Lattice gas on the breathing kagome lattice, with a hard core, V₃, V₄ and V₄′

The infinite breathing kagome lattice has sites (0,0), (2,0), (0,2), repeated with periods (5,0) and (0,5), with metric R² = x² + xy + y². Each site has an occupation n = 0 or 1, and H = Σ V nᵢnⱼ, counting each pair once, with couplings labelled by symmetry class. No two particles may form a pair of class 1 or 2.

class | R² | example | pairs per site
1 | 4 | (0,0) to (2,0) | 1
2 | 9 | (−3,0) to (0,0) | 1
3 | 19 | (−3,0) to (0,2) | 2
4 | 25 | (0,0) to (5,0) | 2
4′ | 25 | (0,2) to (5,2) | 1

Bound the least energy per site E₀ at each density θ from 0 to close packing, for (V₃, V₄, V₄′) = (6, 1, 3), (4, 3, 2), (5, 2, 4) and (6, 3, 1).

With spatial averages θ = ⟨n⟩ and P = ⟨nᵢnⱼ⟩, the energy per site is E = 2V₃P₃ + 2V₄P₄ + V₄′P₄′. An inequality that holds in every state of a small cluster can be averaged over all the cluster's symmetry images. That makes it a linear constraint on these moments in any configuration, periodic or not. Below, a, b, c, … are the values on a cluster's sites, in order, and brackets give the classes of their pairs. Coexisting domains of two structures attain the chord between their points (θ, E). Kanamori's method proves a chord to be E₀ by writing E minus the chord as a sum of nonnegative terms.

For (6, 1, 3), E = 12P₃ + 2P₄ + 3P₄′. A search of periodic cells suggests these structures, with moments (θ, P₃, P₄, P₄′):
I: the empty lattice; (0, 0, 0, 0); E = 0
II: particles only where x − y ≡ 2, 13 mod 20 (12-site cell); (1/6, 0, 0, 0); E = 0
III: particles only where 3x + y ≡ 1, 2 mod 15 (9-site cell); (2/9, 0, 1/18, 1/9); E = 4/9
IV: particles only where y ≡ 2 mod 5 (3-site cell); (1/3, 0, 1/3, 1/3); E = 5/3

Chord I–II is exact, as E = 12P₃ + 2P₄ + 3P₄′ ≥ 0.
On the 6-site cluster a (2,0), b (5,0), c (0,2), d (5,2), e (0,5), f (2,5) [ab, ac, bd, ce, df, ef excluded; ad, ae, bc, bf, cf, de in class 3; af, be, cd in 4′], the integer N = a+b+c+d+e+f has ⟨N⟩ = 6θ and ⟨N²⟩ = 6θ + 12P₃ + 6P₄′, so (N−1)(N−2) ≥ 0 gives L₁ = 1 − 6θ + 6P₃ + 3P₄′ ≥ 0.
On the 8-site cluster a (5,−3), b (0,0), c (2,0), d (5,0), e (7,0), f (0,2), g (5,2), k (0,5), add these lines, whose means follow the arrows:
  −(a + b + c + d + f + g) → −6θ
  ab + ae + cg + ck + df → 5P₃
  af + ag + bd + bk → 4P₄
  fg → P₄′
  bg − ek → 0, in a further class 5, with R² = 39
Over 41 allowed states the least sum is −1, so L₂ = 1 − 6θ + 5P₃ + 4P₄ + P₄′ ≥ 0.
Chord II–III is exact, as E − (8θ − 4/3) = (5/6)L₁ + (1/2)L₂ + (9/2)P₃ ≥ 0.
On a (0,−3), b (−3,0), c (0,0), d (2,0), e (0,2) [ab, ac, bc, cd, ce, de excluded; ad, be in 3; ae, bd in 4], N = a+b+c+d+e has ⟨N⟩ = 5θ and ⟨N²⟩ = 5θ + 4P₃ + 4P₄, so (N−1)(N−2) ≥ 0 gives L₃ = 1 − 5θ + 2P₃ + 2P₄ ≥ 0.
Chord III–IV is exact, as E − (11θ − 2) = L₁ + L₃ + 4P₃ ≥ 0.
On (0,0), (2,0), (0,2) [all pairs excluded], only one particle fits, so L₄ = 1 − 3θ ≥ 0.
Also 1/3 − θ = (1/3)L₄, so IV is close-packed.

So at chemical potential μ the ground state has θ = 1/6 for 0 < μ < 8 and θ = 2/9 for 8 < μ < 11. A linear program at fixed θ also bounds E₀, starting from the range that the one-site moment leaves each term alone (Fréchet's inequalities). The table gives its bound at the θ of II, III and IV as larger clusters are admitted, and the worst gap there, relative to |E| = 5/3 of IV.

θ | 1/6 | 2/9 | 1/3 | gap
each term alone (Fréchet) | 0 | 0 | 0 | 100%
plus L on ≤ 3 sites | 0 | 0 | 0 | 100%
plus L on ≤ 5 sites | 0 | 1/9 | 2/3 | 60%
plus L on ≤ 6 sites | 0 | 4/9 | 5/3 | 0
plus L on ≤ 8 sites | 0 | 4/9 | 5/3 | 0

For (4, 3, 2), E = 8P₃ + 6P₄ + 2P₄′. The candidates are:
I: θ = 0, E = 0
II: θ = 1/6, E = 0
III: θ = 2/9, E = 5/9
V: particles only at (5,−8), (−3,−5), (0,0), (5,2), (0,5), (2,10), with periods (10,0), (−10,20) (24-site cell); (1/4, 1/12, 1/24, 0); E = 11/12
VI: particles only where 2x + y ≡ 0, 9 mod 10 (6-site cell); (1/3, 1/6, 1/6, 0); E = 7/3

Chord I–II is exact, as E = 8P₃ + 6P₄ + 2P₄′ ≥ 0.
On a (5,−3), b (0,0), c (2,0), d (5,0), e (7,0), f (0,2), g (5,2), k (0,5), l (2,5), m (0,7), add:
  m − 2(b + e) − 3(a + c + d + f + g) → −18θ
  3(ab + ae + cg + df) → 12P₃
  3(af + ag + bd + ce) → 12P₄
  3fg → 3P₄′
  2(bg + ef) − (bl + cm + dm + ek) → 0, in class 5
  2be − (bm + em) → 0, in a further class 6′, with R² = 49
Over 82 allowed states the least sum is −3, so L₅ = 1 − 6θ + 4P₃ + 4P₄ + P₄′ ≥ 0.
Chord II–III is exact, as E − (10θ − 5/3) = (1/6)L₁ + (3/2)L₅ + P₃ ≥ 0.
Chord III–V is exact, as E − (13θ − 7/3) = (1/3)L₁ + L₃ + L₅ ≥ 0.
Chord V–VI is exact, as E − (17θ − 10/3) = (1/3)L₁ + 3L₃ + P₄′ ≥ 0.
So θ = 1/6 for 0 < μ < 10, θ = 2/9 for 10 < μ < 13 and θ = 1/4 for 13 < μ < 17. At θ = 1/3 the linear program's bound, with Fréchet's inequalities always kept, drops from 7/3 to 2 without L₁ and 5/3 without L₃. No other single L matters there.

For (5, 2, 4), E = 10P₃ + 4P₄ + 4P₄′. The candidates are:
I: θ = 0, E = 0
II: θ = 1/6, E = 0
V: θ = 1/4, E = 1
VI: θ = 1/3, E = 7/3

Chord I–II is exact, as E = 10P₃ + 4P₄ + 4P₄′ ≥ 0.
Chord II–V is exact, as E − (12θ − 2) = L₁ + L₅ ≥ 0.
Chord V–VI is exact, as E − (16θ − 3) = L₁ + 2L₃ + P₄′ ≥ 0.
So θ = 1/6 for 0 < μ < 12 and θ = 1/4 for 12 < μ < 16. At θ = 1/3 the linear program's bound drops from 7/3 to 4/3 without L₁ and 2 without L₃. No other single L matters there.

For (6, 3, 1), E = 12P₃ + 6P₄ + P₄′. The candidates are:
I: θ = 0, E = 0
II: θ = 1/6, E = 0
VII: particles only at (−3,−5), (5,−5), (0,0), (5,2), (−5,5), with periods (15,0), (0,15) (27-site cell); (5/27, 0, 0, 1/9); E = 1/9
III: θ = 2/9, E = 4/9
IV: θ = 1/3, E = 7/3

Chord I–II is exact, as E = 12P₃ + 6P₄ + P₄′ ≥ 0.
Chord II–VII is exact, as E − (6θ − 1) = L₅ + 8P₃ + 2P₄ ≥ 0.
On a (5,−3), b (0,0), c (2,0), d (5,0), e (7,0), f (10,0), g (0,2), k (5,2), l (−3,5), m (0,5), o (2,5), p (5,5), r (7,5), s (0,7), t (5,7), u (0,10), add:
  c + g − (a + d + f + l + m + r + t + u) − 2(e + p + s) − 3(k + o) → −18θ
  2(ae + ep + ls + ps) + ab + bl + do + fk + km + kr + ot + ou − (ck + cm + dg + go) → 12P₃
  2(eo + ks) + ak + df + dp + kt + lo + mp + mu + or → 12P₄
  −2(co + dm + gk) → −6P₄′
  dr + et + mt + rs − (bk + bo + cs + eg) → 0, in class 5
  af + fo + ku + lu − (am + cp + dl + gp) → 0, in a further class 6, with R² = 49
Over 1,256 allowed states the least sum is −4, so L₆ = 2 − 9θ + 6P₃ + 6P₄ − 3P₄′ ≥ 0.
Chord VII–III is exact, as E − (9θ − 14/9) = (4/3)L₅ + (1/9)L₆ + 6P₃ ≥ 0.
Chord III–IV is exact, as E − (17θ − 10/3) = (1/3)L₁ + 3L₃ + 4P₃ ≥ 0.
So θ = 1/6 for 0 < μ < 6, θ = 5/27 for 6 < μ < 9 and θ = 2/9 for 9 < μ < 17. At θ = 1/3 the linear program's bound drops from 7/3 to 2 without L₁ and 19/9 without L₃. No other single L matters there.

The searches whose results were kept took 0.3 s, with candidate clusters and inequalities already listed.